Confining the equilibrium size of ³E′ in two electrons on three charges 3/4 (equilateral triangle)

Two electrons move in the continuum around fixed point charges: X(1), X(2) and X(3) form an equilateral triangle of side R. In atomic units Ĥ = h₁ + h₂ + 1/r₁₂ + C/R, with h = −∇²/2 − (3/4)/r_X(1) − (3/4)/r_X(2) − (3/4)/r_X(3). Here C/R is the centres' exact repulsion, so C is 3·(9/16)/1 = 1.6875. The point group is D3h, with X(1) at (0.58, 0, 0)R, X(2) at (−0.29, 0.50, 0)R and X(3) at (−0.29, −0.50, 0)R. E(R) is the lowest level in ³E′ (transforming like x). Where is its minimum, with the shape held fixed?

Bounds are rounded outwards (lower ones down, upper ones up), and each chord's constant term comes from its rounded slope. Gaps and percentages come from the printed numbers, and the gaps are rounded up.

At each size, h is replaced by certified lower bounds on its levels, and 1/r₁₂ by the smaller (Q r₁₂ Q)⁻¹ on a set Q of orbital pairs. That is Bazley's lower bound on E, and it also gives a ρ below the next level. A normalized ψ of K correlated Gaussians gives the upper bound λ, with residual r = (Ĥ − λ)ψ. For a shift c that makes Ĥ + c positive, (Ĥ − E)(Ĥ − ρ)/(Ĥ + c) ≥ 0. This weighted form of Temple's inequality puts E within the gap μ(ρ + c)/(ρ − λ) of λ, for a certified μ ≥ ⟨r|(Ĥ + c)⁻¹|r⟩, rounded up far enough to cover the rounding of λ. An uncertified scan with a small basis locates the well and guides the choice of sizes. At R = 3.4, where ρ = −0.457 and c = 1.974:

K | λ | weighted gap
8 | −0.6616 | 0.00428·1.517/0.2046 ≤ 0.0318
16 | −0.66327 | 0.000980·1.517/0.20627 ≤ 0.00721
32 | −0.663662 | 0.000116·1.517/0.206662 ≤ 0.000852
64 | −0.6637029 | 1.32×10⁻⁵·1.517/0.2067029 ≤ 0.0000969
128 | −0.6637073 | 2.00×10⁻⁶·1.517/0.2067073 ≤ 0.0000147
256 | −0.66370793 | 2.85×10⁻⁷·1.517/0.20670793 ≤ 0.00000210

The well's lowest upper bound is U = −0.66370793, at R = 3.4. Other sizes, each with its own c, can do with fewer Gaussians where they lie well above that:

R | Bazley | ρ | K | λ | weighted gap | best lower bound L | seconds
1 | −0.1848 | −0.066 | 8 | −0.1783 | 0.00744·3.547/0.1123 ≤ 0.2350 | −0.1848 | 16
2 | −0.6048 | −0.424 | 8 | −0.5979 | 0.00649·2.003/0.1739 ≤ 0.0748 | −0.6048 | 11
2.8 | −0.6596 | −0.465 | 64 | −0.656607 | 1.84×10⁻⁵·1.643/0.191607 ≤ 0.000158 | −0.656765 | 24
3.15 | −0.6653 | −0.462 | 64 | −0.662635 | 1.57×10⁻⁵·1.553/0.200635 ≤ 0.000122 | −0.662757 | 26
3.31 | −0.6662 | −0.459 | 128 | −0.6635632 | 2.13×10⁻⁶·1.522/0.2045632 ≤ 0.0000159 | −0.6635791 | 50
3.368 | −0.6662 | −0.457 | 256 | −0.66368451 | 2.92×10⁻⁷·1.512/0.20668451 ≤ 0.00000214 | −0.66368665 | 150
3.39 | −0.6663 | −0.457 | 256 | −0.66370378 | 2.85×10⁻⁷·1.516/0.20670378 ≤ 0.00000210 | −0.66370588 | 150
3.4 | −0.6662 | −0.457 | 256 | −0.66370793 | 2.85×10⁻⁷·1.517/0.20670793 ≤ 0.00000210 | −0.66371003 | 150
3.43 | −0.6664 | −0.457 | 256 | −0.66370360 | 3.09×10⁻⁷·1.502/0.20670360 ≤ 0.00000225 | −0.66370585 | 130
3.453 | −0.6663 | −0.456 | 256 | −0.66368376 | 3.26×10⁻⁷·1.506/0.20768376 ≤ 0.00000237 | −0.66368613 | 170
3.52 | −0.6662 | −0.454 | 128 | −0.6635481 | 2.36×10⁻⁶·1.497/0.2095481 ≤ 0.0000169 | −0.6635650 | 55
3.7 | −0.6649 | −0.450 | 64 | −0.6626820 | 1.42×10⁻⁵·1.484/0.2126820 ≤ 0.0000991 | −0.6627811 | 27
4.15 | −0.6598 | −0.455 | 64 | −0.6582571 | 1.23×10⁻⁵·1.429/0.2032571 ≤ 0.0000865 | −0.6583436 | 27
5.4 | −0.6408 | −0.426 | 8 | −0.6378 | 0.00370·1.432/0.2118 ≤ 0.0251 | −0.6408 | 16
8.5 | −0.6051 | −0.408 | 8 | −0.6031 | 0.00290·1.524/0.1951 ≤ 0.0227 | −0.6051 | 14
15 | −0.5839 | −0.397 | 8 | −0.5822 | 0.00284·1.621/0.1852 ≤ 0.0249 | −0.5839 | 12
27 | −0.5749 | −0.371 | 8 | −0.5727 | 0.00292·1.697/0.2017 ≤ 0.0246 | −0.5749 | 29
50 | −0.5689 | −0.368 | 8 | −0.5674 | 0.00292·1.729/0.1994 ≤ 0.0254 | −0.5689 | 22

Scaling lengths by R turns R²Ĥ into a kinetic energy plus R times a fixed potential, so R²E is concave and lies above its chords. Between sizes a and b, R²(E − U) is therefore at least its own chord less |U|(R − a)(b − R). Give each size with L > U the reach w = R√((L − U)/|U|), rounded down. By Cauchy–Schwarz, E stays above U between two sizes whose reaches add up to more than the step between them:

R | L − U | w | w + next w, against the step
1 | 0.47890793 | 0.849 | 1.444 > 1
2 | 0.05890793 | 0.595 | 0.881 > 0.8
2.8 | 0.00694293 | 0.286 | 0.405 > 0.35
3.15 | 0.00095093 | 0.119 | 0.1651 > 0.16
3.31 | 0.00012883 | 0.0461 | 0.0651 > 0.058
3.368 | 0.00002128 | 0.019 | 0.02495 > 0.022
3.39 | 0.00000205 | 0.00595 | —
3.4 | −0.00000210 | no reach | —
3.43 | 0.00000208 | 0.00607 | 0.02577 > 0.023
3.453 | 0.00002180 | 0.0197 | 0.0713 > 0.067
3.52 | 0.00014293 | 0.0516 | 0.1896 > 0.18
3.7 | 0.00092683 | 0.138 | 0.511 > 0.45
4.15 | 0.00536433 | 0.373 | 1.373 > 1.25
5.4 | 0.02290793 | 1 | 3.52 > 3.1
8.5 | 0.05860793 | 2.52 | 7.72 > 6.5
15 | 0.07980793 | 5.2 | 15.07 > 12
27 | 0.08880793 | 9.87 | 28.67 > 23
50 | 0.09480793 | 18.8 | —

For small R, uniting the centres and dropping the electrons' repulsion (1s 2s, charge 9/4) gives E ≥ −3.1640625 + 1.6875/R, which is at least −0.36 up to R = 0.6. Its reach there is 0.405, and 1.254 > 0.4 joins it to R = 1. For large R, the lowest level of h is above −0.3113 at R = 50 and never falls on stretching (Lieb and Simon), so from there on E ≥ −0.6226 > U. Over all R, then, E is lowest between R = 3.39 and 3.43 (±0.59%). The chords there, rounded down to R²E ≥ 7.66613717 − 4.51136033R and 7.73461297 − 4.53150027R, keep E above −0.6637102 and −0.6637209, so that minimum is in [−0.6637209, −0.66370793]. The minimum is between 0.10120793 and 0.1012209 below separated centres with one 1s electron on a charge 3/4 and one 1s electron on another charge 3/4 (−9/32 − 9/32 = −0.5625), a depth known to ±0.0064%. Other ways of breaking up, or of changing shape, may lie lower. Bazley's bounds alone first exceed U at R = 2.8 and 4.15, going outwards.